A ground-state mean from energy bounds: a compass model in a field on an open chain of five sites

Each site has a spin ½ with Pauli matrices X, Y, Z, and a string is a product of these. Enclose ⟨O⟩ in any ground state, for
  (a) H = −X₁X₂ − Y₂Y₃ − Z₃Z₄ − X₄X₅ − 2Y₁ − 2Y₂ − 2Y₃ − 2Y₄ − 2Y₅
    O = Z₃Z₄
  (b) H = 2Z₁Z₂ + X₂X₃ + Z₃Z₄ + 2X₄X₅ − Y₁ − 2Y₂ − Y₃ − 2Y₄ − Y₅
    O = Y₁ + Y₂ + Y₃ + Y₄ + Y₅

Bounds are rounded outwards (lower ones down, upper ones up). Percentages come from the rounded numbers as printed.

(a) For an upper bound, start from the state with Y₁ = Y₂ = Y₃ = Y₄ = Y₅ = 1. With c = cos θ and s = sin θ, U = exp(iθG/2) has U†PU = cP + i·sPG if P anticommutes with G. Apply U in turn for
  G = Z₄X₅, c₁ = 24/25, s₁ = 7/25
  G = Z₁X₂, c₂ = 40/41, s₂ = 9/41
  G = X₃Z₄, c₃ = 40/41, s₃ = −9/41
Only products of the fixed strings have nonzero means in the starting state, so ⟨X₁X₂⟩ = s₂ = 9/41, ⟨Y₂Y₃⟩ = c₂c₃ = 1600/1681, ⟨Z₃Z₄⟩ = −s₃ = 9/41, ⟨X₄X₅⟩ = s₁c₃ = 56/205, ⟨Y₁⟩ = ⟨Y₂⟩ = c₂ = 40/41, ⟨Y₃⟩ = c₃ = 40/41, ⟨Y₄⟩ = c₁c₃ = 192/205, ⟨Y₅⟩ = c₁ = 24/25. This gives ⟨H⟩ = −9/41 − 1600/1681 − 9/41 − 56/205 − 2·(40/41) − 2·(40/41) − 2·(40/41) − 2·(192/205) − 2·(24/25) ≤ −11.3108.

If K = H + λO has ⟨K⟩ ≥ L in every state, then in a ground state λ⟨O⟩ is at least L minus the trial energy.

For λ = 1/2, K = −X₁X₂ − Y₂Y₃ − (1/2)Z₃Z₄ − X₄X₅ − 2Y₁ − 2Y₂ − 2Y₃ − 2Y₄ − 2Y₅. On any set of mutually anticommuting strings P, Σ⟨P⟩² ≤ 1, because the operator Σ⟨P⟩P has the mean Σ⟨P⟩² and squares to that same number. These inequalities can be added with weights. The weighted sets
  2 × {X₁X₂, Y₁}
  2 × {X₁X₂, Y₂}
  1 × {X₁X₂, Y₂Y₃}
  2 × {Z₃Z₄, Y₃}
  2 × {Z₃Z₄, X₄X₅, Y₄}
  2 × {X₄X₅, Y₅}
add up to 5⟨X₁X₂⟩² + ⟨Y₂Y₃⟩² + 4⟨Z₃Z₄⟩² + 4⟨X₄X₅⟩² + 2⟨Y₁⟩² + 2⟨Y₂⟩² + 2⟨Y₃⟩² + 2⟨Y₄⟩² + 2⟨Y₅⟩² ≤ 11. By Cauchy–Schwarz, with each squared coupling divided by its coefficient in that sum,
  ⟨K⟩² ≤ 11·(1/5 + 1 + (1/4)/4 + 1/4 + 4/2 + 4/2 + 4/2 + 4/2 + 4/2) = 10131/80,
so ⟨O⟩ ≥ (−√(10131/80) + 11.3108)/(1/2) ≥ 0.114.

For λ = −1/2, K = −X₁X₂ − Y₂Y₃ − (3/2)Z₃Z₄ − X₄X₅ − 2Y₁ − 2Y₂ − 2Y₃ − 2Y₄ − 2Y₅. The weighted sets
  2 × {X₁X₂, Y₁}
  2 × {X₁X₂, Y₂}
  1 × {Y₂Y₃, Z₃Z₄}
  2 × {Z₃Z₄, Y₃}
  2 × {Z₃Z₄, X₄X₅, Y₄}
  2 × {X₄X₅, Y₅}
add up to 4⟨X₁X₂⟩² + ⟨Y₂Y₃⟩² + 5⟨Z₃Z₄⟩² + 4⟨X₄X₅⟩² + 2⟨Y₁⟩² + 2⟨Y₂⟩² + 2⟨Y₃⟩² + 2⟨Y₄⟩² + 2⟨Y₅⟩² ≤ 11. By Cauchy–Schwarz,
  ⟨K⟩² ≤ 11·(1/4 + 1 + (9/4)/5 + 1/4 + 4/2 + 4/2 + 4/2 + 4/2 + 4/2) = 2629/20,
so ⟨O⟩ ≤ (√(2629/20) − 11.3108)/(1/2) ≤ 0.309.

Hence 0.114 ≤ ⟨O⟩ ≤ 0.309, which is 9.8% of [−1, 1]. Numerically (uncertified) ⟨O⟩ ≈ 0.192.

(b) For an upper bound, start from the state with Y₁ = Y₂ = Y₃ = Y₄ = Y₅ = 1. Apply U in turn for
  G = Z₄X₅, c₁ = 4/5, s₁ = −3/5
  G = X₁Z₂, c₂ = 4/5, s₂ = 3/5
  G = X₂Z₃, c₃ = 24/25, s₃ = −7/25
  G = X₃Z₄, c₄ = 24/25, s₄ = 7/25
Then ⟨Z₁Z₂⟩ = −s₂c₃ = −72/125, ⟨X₂X₃⟩ = s₃ = −7/25, ⟨Z₃Z₄⟩ = −c₃s₄ = −168/625, ⟨X₄X₅⟩ = s₁c₄ = −72/125, ⟨Y₁⟩ = c₂ = 4/5, ⟨Y₂⟩ = c₂c₃ = 96/125, ⟨Y₃⟩ = c₃c₄ = 576/625, ⟨Y₄⟩ = c₁c₄ = 96/125, ⟨Y₅⟩ = c₁ = 4/5. This gives ⟨H⟩ = 2·(−72/125) − 7/25 − 168/625 + 2·(−72/125) − 4/5 − 2·(96/125) − 576/625 − 2·(96/125) − 4/5 = −8.4464.

For λ = 1/2, K = 2Z₁Z₂ + X₂X₃ + Z₃Z₄ + 2X₄X₅ − (1/2)Y₁ − (3/2)Y₂ − (1/2)Y₃ − (3/2)Y₄ − (1/2)Y₅. The weighted sets
  1 × {Z₁Z₂, Y₁}
  4 × {Z₁Z₂, X₂X₃, Y₂}
  1 × {X₂X₃, Z₃Z₄, Y₃}
  4 × {Z₃Z₄, X₄X₅, Y₄}
  1 × {X₄X₅, Y₅}
add up to 5⟨Z₁Z₂⟩² + 5⟨X₂X₃⟩² + 5⟨Z₃Z₄⟩² + 5⟨X₄X₅⟩² + ⟨Y₁⟩² + 4⟨Y₂⟩² + ⟨Y₃⟩² + 4⟨Y₄⟩² + ⟨Y₅⟩² ≤ 11. By Cauchy–Schwarz,
  ⟨K⟩² ≤ 11·(4/5 + 1/5 + 1/5 + 4/5 + (1/4)/1 + (9/4)/4 + (1/4)/1 + (9/4)/4 + (1/4)/1) = 341/8,
so ⟨O⟩ ≥ (−√(341/8) + 8.4464)/(1/2) ≥ 3.835.

For λ = −1/2, K = 2Z₁Z₂ + X₂X₃ + Z₃Z₄ + 2X₄X₅ − (3/2)Y₁ − (5/2)Y₂ − (3/2)Y₃ − (5/2)Y₄ − (3/2)Y₅. The weighted sets
  3 × {Z₁Z₂, Y₁}
  5 × {Z₁Z₂, X₂X₃, Y₂}
  3 × {X₂X₃, Z₃Z₄, Y₃}
  5 × {Z₃Z₄, X₄X₅, Y₄}
  3 × {X₄X₅, Y₅}
add up to 8⟨Z₁Z₂⟩² + 8⟨X₂X₃⟩² + 8⟨Z₃Z₄⟩² + 8⟨X₄X₅⟩² + 3⟨Y₁⟩² + 5⟨Y₂⟩² + 3⟨Y₃⟩² + 5⟨Y₄⟩² + 3⟨Y₅⟩² ≤ 19. By Cauchy–Schwarz,
  ⟨K⟩² ≤ 19·(4/8 + 1/8 + 1/8 + 4/8 + (9/4)/3 + (25/4)/5 + (9/4)/3 + (25/4)/5 + (9/4)/3) = 114,
so ⟨O⟩ ≤ (√114 − 8.4464)/(1/2) ≤ 4.462.

Hence 3.835 ≤ ⟨O⟩ ≤ 4.462, which is 6.3% of [−5, 5]. Numerically ⟨O⟩ ≈ 4.213.